A donor in a prolate valley and a magnetic field

The masses along x, y and z are 1, 1 and 10. In effective atomic units H = ½(p_x + A_x)² + ½(p_y + A_y)² + 0.05p_z² − 1/r, with A = 0.25(−y, x, 0) for a field B = 0.5. Enclose E, the second level with L_z = m = −1 and even parity under z → −z, in the 3D continuum.

Bounds are rounded outwards (lower ones down, upper ones up). Gaps and percentages come from the printed numbers.

Without the attraction the spectrum starts at E₀ = 0.25, the lowest Landau level.

Lowering every inverse mass to 0.1 and dropping the harmonic term leaves a Coulomb level with n = 3, so E ≥ −1/(2·0.1·3²) − 0.25 ≥ −0.8056.

To prove E ≥ ε, show that H − ε has at most one negative eigenvalue. For a share t of the kinetic energy, write H − ε = [t(p² + λ²)/2 − 1/r] + W. The bracket is diagonal in the Sturmians, which are Coulomb functions with the common exponent λ and ⟨1/r⟩ = 1. Its entries are tλn − 1, with n = radial nodes + ℓ + 1, so only the first few are negative. W is a sum of squares ‖Xψ‖². Projecting each Xψ on a few Sturmians can only lower it, and leaves a finite matrix (Bazley–Fox).

Take t = 0.1, λ = 2.55 and ε = −0.1252, so that W = 0.45|p_x − ip_y − 0.25i(x − iy)|² + 0.003125(x² + y²) + 0.000075 in this sector, where |X|² means X†X. Drop the last term, which is positive. Let c₁ to c₈ be ψ's coefficients on (nℓ) = 2p, 3p, 4p, 4f, 5p, 5f, 6p, 6f. The bracket is nonnegative on all others, and on these it gives
  −0.49c₁² − 0.235c₂² + 0.02c₃² + 0.02c₄² + 0.275c₅² + 0.275c₆² + 0.53c₇² + 0.53c₈².
Projected on n ≤ 4, the term in |p_x − ip_y − 0.25i(x − iy)|² adds
  1.416(c₁ + 0.5661c₂ − 0.3375c₃ + 0.4685c₄ − 0.2660c₅ + 0.1847c₆ + 0.02107c₇ − 0.01379c₈)²
  + 1.065(c₂ + 0.3877c₃ − 0.09870c₄ − 0.7966c₅ + 0.5627c₆ + 0.05685c₇ − 0.03721c₈)².
The term in x² + y² adds
  0.002262(c₁ − (3/2)c₂ + (3√10/10)c₃ − (2√15/15)c₄ − (√5/10)c₅ + (√30/30)c₆)²
  + 0.003958(c₂ − (3√10/5)c₃ + (8√15/105)c₄ + (3√5/5)c₅ − 0.5738c₆ − (2√35/35)c₇ + (2√15/35)c₈)²
  + 0.002073(c₃ − (25√2/22)c₅ + (2√14/11)c₇)²
  + 0.002369(c₄ − (29√2/44)c₆ + (3/11)c₈)²
  + 2.998e-4(c₅ − (2√7/7)c₇)²
  + 0.001388(c₆ − (√2/3)c₈)².
The sum has the diagonal 0.928, 1.29, 0.360, 0.344, 1.06, 0.665, 0.536, 0.532. Eliminating c₈ down to c₁ gives the pivots 0.532, 0.536, 0.661, 0.607, 0.336, 0.066, 0.013, −0.834. With only one negative pivot, E ≥ −0.1252.

Now every square is projected on n ≤ N + 1 and ℓ ≤ max ℓ + 1. The upper bound is Rayleigh–Ritz's on n ≤ N, with its own λ, and both are checked in interval arithmetic.
N | max ℓ | functions | λ | t | lower | upper | gap/binding | seconds, given λ
3 | 2 | 2 | 2.5 | 0.099 | −0.13 | 0.41 | 2.0 | 0.05
4 | 3 | 4 | 2.2 | 0.1 | −0.046 | 0.019 | 0.24 | 0.06
6 | 5 | 9 | 2.2 | 0.092 | −0.0201 | −0.0092 | 0.041 | 0.07
8 | 7 | 16 | 2.5 | 0.073 | −0.01778 | −0.0158 | 0.0074 | 0.06
11 | 10 | 30 | 3 | 0.053 | −0.017458 | −0.01722 | 8.9e-4 | 0.09
15 | 14 | 56 | 4 | 0.031 | −0.0174145 | −0.0174085 | 2.2e-5 | 0.1
21 | 18 | 108 | 5 | 0.02 | −0.01741291 | −0.01741276 | 5.6e-7 | 0.1
The binding energy obeys 0.26741276 ≤ E₀ − E ≤ 0.26741291, and relative gaps use its lower end. The earlier lower bounds fall short of the best upper one by 295% (heaviest mass) and 40% (the worked projection).

At N = 15 and ε = −0.0174145, W = 0.4845|p_x − ip_y − 0.25i(x − iy)|² + 0.00096875(x² + y²) + 0.0345p_z² + 0.0039145. Without the term in |p_x − ip_y − 0.25i(x − iy)|², the bound is −1.2; without x² + y², the bound is −0.0239; without p_z², the bound is −0.093.

Keeping only the lowest angular momenta, at N = 15 and the same λ, with t searched afresh:
max ℓ | its weight in ψ at N = 21 (uncertified) | lower | upper
1 | 0.3549 | −0.18 | 0.30
3 | 0.5415 | −0.057 | 0.004
5 | 0.0910 | −0.0208 | −0.0119
7 | 0.0112 | −0.01778 | −0.0163
9 | 0.0013 | −0.017460 | −0.01723

The best Ritz function's moments (uncertified) are ⟨1/r⟩ ≈ 0.354, ⟨x² + y²⟩ ≈ 6.55, ⟨z²⟩ ≈ 4.38, ⟨p_x² + p_y²⟩ ≈ 0.626 and ⟨p_z²⟩ ≈ 1.38.

Other levels, bounded the same way:
sector | level | lower | upper | level − E ≥ | ≤
m = 0, even in z | 1 | −0.89480 | −0.89478 | −0.87739 | −0.87736
m = 0, odd in z | 1 | −0.32968 | −0.32966 | −0.31227 | −0.31224
m = −1, odd in z | 1 | −0.08187 | −0.08186 | −0.06446 | −0.06444
m = −1, even in z | 1 | −0.19484 | −0.19478 | −0.17743 | −0.17736

Varying B:
B | E₀ | binding at least | at most
0.15 | 0.075 | 0.18025 | 0.18026
0.35 | 0.175 | 0.23717 | 0.23718
0.5 | 0.25 | 0.26741 | 0.26742
0.7 | 0.35 | 0.29966 | 0.29967